The saturation field of a spin-½ Heisenberg strip with one site, two triangles and one square per cell

Each site n ∈ ℤ has a spin Sₙ of length ½ (ħ = 1), and

H = H₀ − h Sᶻ_total, with H₀ = Σₙ [Sₙ·Sₙ₊₁ + Sₙ·Sₙ₊₃ + Sₙ·Sₙ₊₄].

Bracket h_sat, the least h at which the polarized state is a ground state.

Upper bounds are rounded up.

The polarized state has ⟨H₀⟩ = 0.75 per site. A magnon (one spin lowered by a step) of momentum k costs h + T(k), with T(k) = −3 + cos k + cos 3k + cos 4k.

With u = cos k, h + T = h + 8u⁴ + 4u³ − 8u² − 2u − 2. This is h at k = 0 and h − 4 at k = π. Over all k, the largest root in h occurs at k ≈ 0.835π. Below it a magnon lowers the energy, so h_sat ≥ h₁ ≈ 4.366098.

For each spin let ν = ½ − Sᶻ and β = S⁺. Then, summing the quadratic form over sites, H = const + β†(h + T)β + V, with

V = Σₙ [νₙνₙ₊₁ + νₙνₙ₊₃ + νₙνₙ₊₄].

Every part is nonnegative at h₁, so h_sat = h₁ exactly.

For comparison, H is the sum of the translates of

K = (1/4) (S₁·S₂ + S₂·S₃ + S₃·S₄ + S₄·S₅) + (1/2) (S₁·S₄ + S₂·S₅) + S₁·S₅ − h[(1/5) (Sᶻ₁ + Sᶻ₂ + Sᶻ₃ + Sᶻ₄ + Sᶻ₅)],

whose polarized state lies below all its states with 1, 2, 3 and 4 magnons beyond h ≈ 6.963, 4.406, 2.937 and 1.741 respectively (no larger number needs more than the highest of these), so h_sat ≤ 6.963. Adding to K the best terms that cancel between translates gives 4.36610.

With coupling g on Sₙ·Sₙ₊₄, the cluster S₁…S₇ confirms each h₁ as h_sat to 0.00001:

g | h₁ | reached at
−1 | 4 | k = π
0.25 | 4 | k = π
0.5 | 4 | k = π
1.5 | 5.2137 | k ≈ 0.798π
2 | 6.1503 | k ≈ 0.784π
3 | 8.0941 | k ≈ 0.771π